A moment bootstrap for the Hubbard model with exchange on the square-octagon lattice at n = 3/4

Spin-½ electrons move on an infinite two-dimensional lattice with sites A, B, C and D in each cell. Each cell's bonds, with the far end's cell offset in brackets, are of two types:
  α (in squares): A–B, A–D, B–C, C–D, with t = 1, J = −0.4
  β (between squares): A–C(1,0), B–D(0,1), with t = 0.5, J = −0.1
Each site has three bonds.

  H = Σ_bonds [−t T_ij + J S_i·S_j] + Σ_sites U d_i,

with T_ij = Σ_σ (c†_iσ c_jσ + h.c.), n_i = n_i↑ + n_i↓, d_i = n_i↑ n_i↓ and S_i the spin at i. Here U = 8. There are n = 3/4 electrons per site, or 3 per cell, and e is the ground-state energy per site. Which families of operators raise the lower bound on e most?

Bounds on e are rounded outwards (lower ones down, upper ones up). Gaps and percentages come from the rounded bounds.

For any operators O_a, the matrix ⟨O_a† O_b⟩ is positive semidefinite. The expectation values (moments) of a ground state averaged over the symmetries of H obey this. So the least energy of all symmetric moments that do, and that have the given density, is a lower bound, which a sum of squares certifies. Sites are named by position, so B10 is site B of cell (1,0). The equation of motion
  [c↑(A00), H] = 8 n↓(A00) c↑(A00) − [c↑(B00) + c↑(D00)] − 0.5 c↑(C10) − 0.2([S(B00) + S(D00)]·σ c(A00))↑ − 0.05(S(C10)·σ c(A00))↑
suggests which O to try, with σ the Pauli matrices.

Positive density matrices on single bonds, kept throughout, give e ≥ −1.0901. At that optimum the amplitudes g = ⟨c†_i↑ c_j↑⟩ around a site have Σg² = 3 × 0.3267² ≈ 0.320, above Pauli's limit ⟨n↑⟩(1 − ⟨n↑⟩) = 0.375 × 0.625 ≈ 0.234. Operators are taken from windows: those of radius 0 to 2, counted in bonds, around the sites A00 B00 C00 D00 D01 hold 5, 10 and 19 sites. Taking as O every c_i and c†_i in the largest window gives −0.9298. That optimum has Σg² = 2 × 0.2267² + 0.2518² ≈ 0.166. The site is empty, spin up, spin down or doubly occupied with probabilities 0.26733, 0.35767, 0.35767 and 0.01733, for which Cauchy–Schwarz allows 0.35767(√0.26733 + √0.01733)² ≈ 0.151, so no state has these moments. Adding b_iσ = (2n_i,−σ − 1)c_iσ gives −0.8195. With windows of radius 0, 1 and 2 this bound is −0.8473, −0.8252 and −0.8195.

Upper bounds come from trial states. Uncorrelated sites, filled at random so as to minimize just the on-site terms, have energy 0. A Hartree–Fock state (local spins up to 0.38, a net spin of 0.38 per site) gives e ≤ −0.5769. Separate strips holding 11/12 of the bonds, in matrix-product states of bond dimension 120, give e ≤ −0.5789. A gap is the distance from a lower bound to −0.5789, relative to the energy 0.5789 gained over the uncorrelated sites.

Each round now tries every remaining family and keeps the best. One-site operators fill the window of radius 2, and the others that of radius 1, which has 10 bonds. Here a pair i, j is a bond; a triple i, j, k is any three connected sites; l is two bonds from i; ñ_i = n_i − 1. Adjoints and all spin components are included. The 4-site ρ is the density matrix of the sites A00 B00 C00 D01. A ground state also has ⟨[H, O]⟩ = 0, which is tried for number-conserving O of low degree whose equation needs no new moments. Trials above a size limit were skipped. Each entry is the rise of the rounded lower bound, in percent of the distance 0.2406 from −0.8195 to the upper bound, and 0 stands for anything under 0.05.
family | new moments at first | round 1 | round 2 | round 3 | round 4
{n_i, n_i², S_i, c†_i c_j} | 243 | 10.4 | 0 | 0 | 0.2
{c_i c_i, c_i c_j} | 79 | 12.3 | 0 | 0 | 0
ñ_i c_j | 162 | 7.6 | 2.4 | 2.5 | not tried
S_i c_j | 199 | 42.4 | kept | kept | kept
c†_i c_j c_j | 161 | 3.5 | 2.7 | 1.1 | not tried
S_i b_j | 199 | 10.0 | 9.4 | kept | kept
ñ_i b_j | 162 | 4.9 | 0.2 | 1.5 | not tried
c†_i c_j c_k | 1368 | 3.9 | not tried | not tried | not tried
c†_i c_l | 91 | 0 | 0 | 0 | 0
S_i c_l | 306 | 8.2 | 5.6 | 4.7 | kept
4-site ρ | 491 | 20.1 | 5.5 | 3.1 | not tried
⟨[H, O]⟩ = 0 | 0 | no equations | 0 | 0 | 0
Once S_i b_j is in, the gain from ñ_i b_j grows from 0.2% to 1.5%. Most of what 4-site ρ offered in round 1 is also supplied by S_i c_j. Most of what {c_i c_i, c_i c_j} offered in round 1 is also supplied by S_i c_j.

In the ladder each row adds to those above it. The last columns are some uncertified means at one optimum. Sums and limits use their unrounded values.
added | moments | largest matrix | seconds for this solve alone | lower bound | gap | d_i | T_ij on α | S_i·S_j on α | T_ij on β | S_i·S_j on β | Σg² | its Cauchy–Schwarz limit
bonds only | 18 | 4 | <0.1 | −1.0901 | 88% | 0.051 | 1.307 | −0.298 | 1.307 | −0.298 | 0.320 | 0.194
c_i | 42 | 19 | <0.1 | −0.9298 | 61% | 0.017 | 0.907 | −0.182 | 1.007 | −0.348 | 0.166 | 0.151
b_i | 101 | 38 | <0.1 | −0.8195 | 42% | 0.017 | 0.795 | −0.043 | 0.705 | 0.040 | 0.110 | 0.150
S_i c_j | 300 | 58 | 0.3 | −0.7174 | 24% | 0.016 | 0.744 | −0.082 | 0.548 | −0.086 | 0.088 | 0.148
S_i b_j | 622 | 78 | 0.9 | −0.6949 | 20% | 0.019 | 0.730 | −0.070 | 0.584 | −0.087 | 0.088 | 0.153
S_i c_l | 1246 | 104 | 3 | −0.6837 | 18% | 0.017 | 0.707 | −0.058 | 0.565 | −0.064 | 0.082 | 0.150
{n_i, n_i², S_i, c†_i c_j} | 1463 | 104 | 4 | −0.6831 | 18% | 0.017 | 0.706 | −0.060 | 0.570 | −0.065 | 0.083 | 0.150
A spin with three neighbours has Σ_j S_i·S_j ≥ −1.25. In the row 'bonds only', a site holds a spin with probability 0.648, which allows −0.810, yet the sum is −0.895. The later rows respect this to 0.01.

From the bound −0.6831 after round 4, leaving out c_i costs 0.1498; b_i costs 0.1305; S_i c_j costs 0.0740; S_i b_j costs 0.0207; S_i c_l costs 0.0118; {n_i, n_i², S_i, c†_i c_j} costs 0.0006.

The gap 0.1042 of the best bound splits among the terms of H by the difference of their uncertified means:
term | coefficient per site | mean in the bound | in the best trial state | part of the gap
d_i | 8 | 0.0173 | 0.0045 | −0.102
T_ij on α bonds | −1 | 0.7060 | 0.5108 | 0.195
S_i·S_j on α bonds | −0.4 | −0.0598 | 0.0927 | −0.061
T_ij on β bonds | −0.25 | 0.5699 | 0.3028 | 0.067
S_i·S_j on β bonds | −0.05 | −0.0649 | −0.1665 | 0.005

Result: −0.6831 ≤ e ≤ −0.5789, a gap of 18%.